Lehmann's bounds on three ¹Σ⁺ levels of BLi⁶⁺ at R = 0.25 bohr

Two electrons move in the continuum around fixed nuclei: B and Li are a distance R apart, where R = 0.25. In atomic units Ĥ = h₁ + h₂ + 1/r₁₂, with h = −∇²/2 − 5/r_B − 3/r_Li. Energies omit the nuclear repulsion, 15/0.25 = 60. The point group is C∞v, of whose rotations about the z axis only multiples of 45° are used to sort the states. In the sector ¹Σ⁺ (totally symmetric), the levels are E₀ ≤ E₁ ≤ …, with each multiplet counted once. Enclose the lowest few together.

Energy bounds are rounded outwards (lower ones and ρ down, upper ones up), and certified gaps are rounded up. Heights above E₀ and their percentages come from the printed bounds.

The states of h below −1.7 are counted by the eigenvalues above 1 of its Birman–Schwinger kernel. Expanding that in 1300 Sturmians, with a bound on the rest, shows that eigenvalue number 31 is at most 0.889, so there are only 30: 10×σ + 6×π + 3×δ + φ. Gaussian orbitals |i⟩ approximate those, and 5×σ + 3×π + δ more allow for correlation. Bounds on their residuals prove h ≥ Σ eᵢ|i⟩⟨i| − 1.7(1 − P), where P projects on all 43. These are the main ones used below, with their radius about the centre of charge, their mean inverse distance from each kind of centre (which shows where they sit) and their e:

orbital | √⟨r²⟩ | ⟨1/r_B⟩ | ⟨1/r_Li⟩ | e
1σ | 0.285 | 5.51 | 4.35 | −23.812
2σ | 0.613 | 2.36 | 2.56 | −8.938
3σ | 0.941 | 1.64 | 1.47 | −6.853
4σ | 1.6 | 0.98 | 1.03 | −3.805
5σ | 1.4 | 0.91 | 0.92 | −3.601
6σ | 2.0 | 0.78 | 0.72 | −3.203
7σ | 2.9 | 0.54 | 0.56 | −2.101

Without repulsion a configuration has its bare energy, the sum of its e. A state with an electron outside P is only known to lie above −23.812 − 1.7 = −25.512, a ceiling on every bound from these orbitals. Bazley's projection restores part of the repulsion: by Cauchy–Schwarz, 1/r₁₂ is at least the operator that is (Q r₁₂ Q)⁻¹ on a set Q of configurations and 0 elsewhere, so that replacement lowers every level.

Alone in Q, a configuration is lifted by 1/⟨r₁₂⟩, which is less than its true ⟨1/r₁₂⟩, while the others stay at their bare energies. The lowest few are:

sector | configuration | bare | ⟨r₁₂⟩ | bare + 1/⟨r₁₂⟩ | ⟨1/r₁₂⟩
¹Σ⁺ | (1σ)² | −23.812 − 23.812 = −47.624 | 0.3624 | −44.86 | 3.69
¹Σ⁺ | 1σ 2σ | −23.812 − 8.938 = −32.750 | 0.5699 | −31.00 | 2.44
¹Σ⁺ | 1σ 3σ | −23.812 − 6.853 = −30.665 | 0.9030 | −29.56 | 1.55
¹Σ⁺ | 1σ 4σ | −23.812 − 3.805 = −27.617 | 1.481 | −26.94 | 0.977
¹Σ⁺ | 1σ 5σ | −23.812 − 3.601 = −27.413 | 1.316 | −26.65 | 0.912
¹Σ⁺ | 1σ 6σ | −23.812 − 3.203 = −27.015 | 1.887 | −26.49 | 0.745
¹Σ⁺ | 1σ 7σ | −23.812 − 2.101 = −25.913 | 2.751 | −25.55 | 0.533

That projection supplies a ρ ≤ Eₙ. Take the lowest n Ritz functions ψ of K correlated Gaussians, with upper bounds λ and residuals r = (Ĥ − λ)ψ. If their matrix of (Ĥ − x)(Ĥ − ρ) has k negative eigenvalues, then at least k levels lie between x and ρ, so Eₙ₋ₖ > x. That is Lehmann's bound. Even with half its kinetic energy, h is certified to stay above −39. So with T the electrons' kinetic energy and any s > 0, Ĥ + c ≥ (T + s)/2 for c = 78 + s/2. Dividing the product by Ĥ + c gives a weighted bound, in which (ρ + c)μ takes the place of ‖r‖² when x is near λ, for a certified μ ≥ 2⟨r|(T + s)⁻¹|r⟩. For comparison, "one by one" estimates the gap from applying that to single functions from the top down, each taking as its ρ the better of the result for the level above and Bazley's bound on it.

¹Σ⁺ has 15·16/2 (σ⊗σ) + 9·10/2 (π⊗π) + 4·5/2 (δ⊗δ) + 1·2/2 (φ⊗φ) = 176 configurations. With Q made from the lowest orbitals:

orbitals | size of Q | E₀ ≥ | E₁ ≥ | E₂ ≥ | E₃ ≥
1 | 1 | −44.865 | −32.750 | −30.665 | −27.617
2 | 3 | −44.840 | −30.990 | −30.665 | −27.617
4 | 4 | −44.826 | −30.990 | −30.665 | −27.617
5 | 7 | −44.754 | −30.990 | −29.496 | −27.617
7 | 16 | −44.746 | −30.912 | −29.495 | −27.015
13 | 22 | −44.740 | −30.908 | −29.494 | −27.015
18 | 47 | −44.719 | −30.883 | −29.447 | −26.854
30 | 83 | −44.709 | −30.883 | −29.432 | −26.854
36 | 117 | −44.611 | −30.787 | −29.358 | −26.786
43 | 176 | −44.264 | −30.601 | −29.248 | −26.732

Take n = 3, ρ = −26.732, s = 20 and c = 88. In brackets is each Ritz value's gap to its weighted lower bound, with both rounded outwards:

K | λ₀ | λ₁ | λ₂ | seconds
12 | −43.861 (2.908) | −29.949 (15.217) | −28.792 (14.423) | 0.3
24 | −44.009 (0.407) | −30.398 (3.508) | −29.144 (3.054) | 0.7
48 | −44.048 (0.065) | −30.484 (0.443) | −29.193 (0.512) | 1.7
96 | −44.0549 (0.0054) | −30.494 (0.046) | −29.201 (0.039) | 4.6
192 | −44.05543 (0.00040) | −30.4954 (0.0037) | −29.2018 (0.0041) | 15
384 | −44.055467 (0.000043) | −30.49554 (0.00061) | −29.20189 (0.00054) | 61

At K = 384, the certified gaps compare with the estimates from the matrix's diagonal alone:

level | ‖r‖²/(ρ − λ) | unweighted gap | μ(ρ + c)/(ρ − λ) | weighted gap | one by one
E₀ | 5.79/17.323467 ≈ 0.33 | 0.34 | 1.18×10⁻⁵·61.268/17.323467 ≈ 4.2×10⁻⁵ | 0.000043 | 5.0×10⁻⁵
E₁ | 5.83/3.76354 ≈ 1.5 | 1.6 | 3.73×10⁻⁵·61.268/3.76354 ≈ 0.00061 | 0.00061 | 0.0017
E₂ | 4.86/2.46989 ≈ 2.0 | 2.0 | 2.11×10⁻⁵·61.268/2.46989 ≈ 0.00052 | 0.00054 | 0.00052

level | leading configurations (uncertified) | best enclosure | height above E₀
E₀ | (1σ)² over 99% | [−44.055510, −44.055467] | —
E₁ | 1σ 2σ 97% | [−30.49615, −30.49554] | [13.559317, 13.559970] (±0.0024%)
E₂ | 1σ 3σ 97% | [−29.20243, −29.20189] | [14.853037, 14.853620] (±0.0020%)